Moment hierarchy for the transverse-field Ising antiferromagnet on the triangle-decorated Shastry–Sutherland lattice, J = (1, 1, 1, 1, 1), h = 1.2

Spins 1/2 with Pauli matrices X, Y, Z sit on the infinite Shastry–Sutherland lattice with an extra site joined to both ends of every bond. Its 2D cell has 14 sites (A1 to A4, B1 to B8, C1, C2), and A2(0,1) is A2 shifted by (0,1) cells. Each cell's 30 bonds form five symmetry classes:
class 1, J₁ = 1: A1–A2, A1–A2(0,1), A1–A3, A1–A3(−1,0), A2–A4, A2–A4(−1,0), A3–A4, A3–A4(0,1) (original bonds, making a connected net)
class 2, J₂ = 1: A1–B2, A1–B3, A2–B1, A2–B5, A3–B7, A3–B8, A4–B4(1,0), A4–B6 (making three-site paths)
class 3, J₃ = 1: A1–B5, A1–B8, A2–B3(0,−1), A2–B4, A3–B2(1,0), A3–B6(0,1), A4–B1, A4–B7 (making three-site paths)
class 4, J₄ = 1: A1–A4(−1,1), A2–A3 (original bonds, making dimers)
class 5, J₅ = 1: A1–C2, A2–C1, A3–C1, A4–C2(1,−1) (making three-site paths)
H = Σ J ZᵢZⱼ − h Σ Xᵢ counts each bond once, with h = 1.2. Bound the ground-state energy per site, e.

Bounds and proved ranges are rounded outwards (lower ends down, upper ends up). Gaps and percentages come from the printed numbers.

Let z₁, z₂, z₃, z₄, z₅ be the means of ⟨ZZ⟩ over each class and x(A), x(B), x(C) those of ⟨X⟩ over each letter's sites. Then e = (4/7)z₁ + (4/7)z₂ + (4/7)z₃ + (1/7)z₄ + (2/7)z₅ − (12/35)x(A) − (24/35)x(B) − (6/35)x(C). Squares give a first bound. Products are symmetrized, so that anticommuting strings cancel, and a string outside H is bounded by ±1.
Call A1 site 0 and A2, A3, A2(0,1), A3(−1,0), B2, B3, B5, B8, A4(−1,1), C2 sites 1 to 10, with T₁ = Z₀Z₁+Z₀Z₂+Z₀Z₃+Z₀Z₄, T₂ = Z₀Z₅+Z₀Z₆, T₃ = Z₀Z₇+Z₀Z₈, T₄ = Z₀Z₉, T₅ = Z₀Z₁₀ and T₆ = X₀. For V = −1.22 − 0.14 T₁ − 0.24 T₄ − 0.14 T₅ + T₆,
  0 ≤ V² = 1.4884 + 0.3416 T₁ + 0.5856 T₄ + 0.3416 T₅ − 2.44 T₆ + 0.0196 T₁² + 0.0672 T₁T₄ + 0.0392 T₁T₅ − 0.28 T₁T₆ + 0.0576 T₄² + 0.0672 T₄T₅ − 0.48 T₄T₆ + 0.0196 T₅² − 0.28 T₅T₆ + T₆².
On average T₁ = 4z₁, T₄ = z₄, T₅ = z₅, T₆ = x(A), T₁² ≤ 14 + 2z₄, T₁T₄ ≤ 2 + 2z₁, T₁T₅ ≤ 4, T₁T₆ = 0, T₄² = 1, T₄T₅ = z₅, T₄T₆ = 0, T₅² = 1, T₅T₆ = 0 and T₆² = 1, so 1.5008 z₁ + 0.6248 z₄ + 0.4088 z₅ − 2.44 x(A) ≥ −3.1312.
Call B1 site 0 and A2, A4 sites 1 to 2, with T₁ = Z₀Z₁, T₂ = Z₀Z₂ and T₃ = X₀. For V = −1.3 − 0.83 T₁ − 0.83 T₂ + T₃,
  0 ≤ V² = 1.69 + 2.158 T₁ + 2.158 T₂ − 2.6 T₃ + 0.6889 T₁² + 1.3778 T₁T₂ − 1.66 T₁T₃ + 0.6889 T₂² − 1.66 T₂T₃ + T₃².
On average T₁ = z₂, T₂ = z₃, T₃ = x(B), T₁² = 1, T₁T₂ = z₁, T₁T₃ = 0, T₂² = 1, T₂T₃ = 0 and T₃² = 1, so 1.3778 z₁ + 2.158 z₂ + 2.158 z₃ − 2.6 x(B) ≥ −4.0678.
Call C1 site 0 and A2, A3 sites 1 to 2, with T₁ = Z₀Z₁+Z₀Z₂ and T₂ = X₀. For V = −1.27 − 0.64 T₁ + T₂,
  0 ≤ V² = 1.6129 + 1.6256 T₁ − 2.54 T₂ + 0.4096 T₁² − 1.28 T₁T₂ + T₂².
On average T₁ = 2z₅, T₂ = x(C), T₁² = 2 + 2z₄, T₁T₂ = 0 and T₂² = 1, so 0.8192 z₄ + 3.2512 z₅ − 2.54 x(C) ≥ −3.4321.
Multiplying by 0.1386, 24/91 and 0.06749 and adding gives e ≥ −1.73845 + R, with the remainder R = 0.00005 z₁ + 0.00229 z₂ + 0.00229 z₃ + 0.00098 z₄ + 0.00964 z₅ − 0.00468 x(A) − 0.000004 x(C) (rounded away from zero). Since z₁ ≥ −1, z₂ ≥ −1, z₃ ≥ −1, z₄ ≥ −1, z₅ ≥ −1, x(A) ≤ 1 and x(C) ≤ 1, R ≥ −0.01994. So e ≥ −1.7584.

Any state bounds e from above. These repeat a unit along the given cell vectors, perhaps with commuting or disjoint gates on top, so that interval arithmetic can evaluate them on the infinite lattice.
optimized unit | repeated by | e ≤
14 unentangled spins | (1,0) (0,1) | −1.5005
14 spins with 30 commuting gates exp(−iθSᶻSᶻ), one a bond, in local axes | (1,0) (0,1) | −1.5164
one 15-site and one 13-site cluster | (1,1) (1,−1) | −1.5145
one 14-site cluster joined by three 4-site gates | (1,0) (0,1) | −1.5256

The matrix ⟨P†Q⟩ over any list of operators is positive semidefinite in every state. A ground state averaged over symmetries keeps its energy, so entries can be equated under translations and 8 point operations, and many vanish or coincide by spin symmetries and time reversal. Optimizing over the remaining entries, or moments, is a semidefinite program, whose dual certificate is verified in interval arithmetic. Lists are centred on A1, B1 and C1, with 1 included, and reach is the sum of an operator's sites' distances from the centre, in bonds. For example, with A1, A2, B2, B5 as sites 0 to 3, the matrix's real part includes
P \ Q | Z₀ | Z₁ | Z₂ | Z₃ | iY₀
Z₀ | 1 | z₁ | z₂ | z₃ | x(A)
Z₁ | z₁ | 1 | ⟨Z₁Z₂⟩ | z₂ | 0
Z₂ | z₂ | ⟨Z₁Z₂⟩ | 1 | ⟨Z₂Z₃⟩ | 0
Z₃ | z₃ | z₂ | ⟨Z₂Z₃⟩ | 1 | 0
iY₀ | x(A) | 0 | 0 | 0 | 1

rung | operators added (how many at each centre) | moments | e ≥ | relative gap to −1.5256 | seconds
1 | X, Y, Z to reach 1 (33+9+9); H's own bond strings to reach 1 (10+2+2) | 119 | −1.6095 | 5.5% | <0.1
2 | H's own bond strings to reach 2 (18+3+3) | 186 | −1.6089 | 5.5% | <0.1
3 | other Pauli strings on bonds to reach 2 (144+24+24) | 1220 | −1.5439 | 1.2% | 0.8
4 | X, Y, Z to reach 3 (261+159+147) | 4439 | −1.5384 | 0.84% | 21

Starting from rung 3's −1.5439, each group of operators is either dropped or extended by one shell, and the extensions' gains were used to choose rung 4:
operators | e ≥ if dropped | next reach (how many) | moments | e ≥ if extended
X, Y, Z | −1.5489 | 2 (117+54+51) | 2471 | −1.5389
H's own bond strings | −1.5668 | 3 (52+19+19) | 1896 | −1.5437
other Pauli strings on bonds | −1.6089 | not run | – | –
Dropping other Pauli strings on bonds costs most, 0.065 or 355% of that rung's gap. Of the extensions that were run, that of X, Y, Z gains most, 0.005 or 27% of that rung's gap.

Rung 4 raises the −1.7584 worked out above to −1.5384, with a separate certificate that isn't printed. So −1.5384 ≤ e ≤ −1.5256, which is 0.0251 to 0.0379 below the unentangled state's −1.5005. Minimizing and maximizing a mean under rung 3 and e ≤ −1.5256 bounds it too.
symmetry-averaged mean | rung 4, uncertified | best trial state | proved range
z₁ | −0.548 | −0.689 | −0.849 to −0.158
z₂ | −0.149 | −0.087 | −0.402 to 0.083
z₃ | −0.147 | −0.087 | not run
z₄ | 0.346 | 0.662 | not run
z₅ | −0.543 | −0.683 | not run
x(A) | 0.543 | 0.467 | not run
x(B) | 0.938 | 0.971 | not run
x(C) | 0.704 | 0.617 | 0.380 to 0.976
ZZ on A1–C1 (2 steps) | 0.506 | not run | −0.027 to 0.824
ZZ on A1–B4(0,1) (2 steps) | 0.099 | not run | −0.164 to 0.474
ZZ on A1–B1(−1,0) (3 steps) | −0.045 | not run | not run
ZZ on A1–C2(1,0) (3 steps) | −0.449 | not run | not run
ZZ on A1–B2(1,−1) (4 steps) | 0.031 | not run | not run

At other values of h, rung 3 and a state with commuting gates, its repeating unit and angles chosen afresh for each row, give these bounds, beside some of the rung's uncertified means:
h | e ≥ | e ≤ | relative gap | x(A) | x(B) | x(C) | ZZ on A1–C1
0.45 | −0.9939 | −0.9880 | 0.60% | 0.26 | 0.95 | 0.30 | 0.85
0.7 | −1.1648 | −1.1542 | 0.92% | 0.37 | 0.94 | 0.45 | 0.74
0.95 | −1.3480 | −1.3303 | 1.3% | 0.49 | 0.93 | 0.61 | 0.59
1.45 | −1.7510 | −1.7127 | 2.2% | 0.69 | 0.93 | 0.86 | 0.31
1.7 | −1.9667 | −1.9195 | 2.5% | 0.74 | 0.94 | 0.90 | 0.24
2.2 | −2.4160 | −2.3743 | 1.8% | 0.82 | 0.96 | 0.94 | 0.16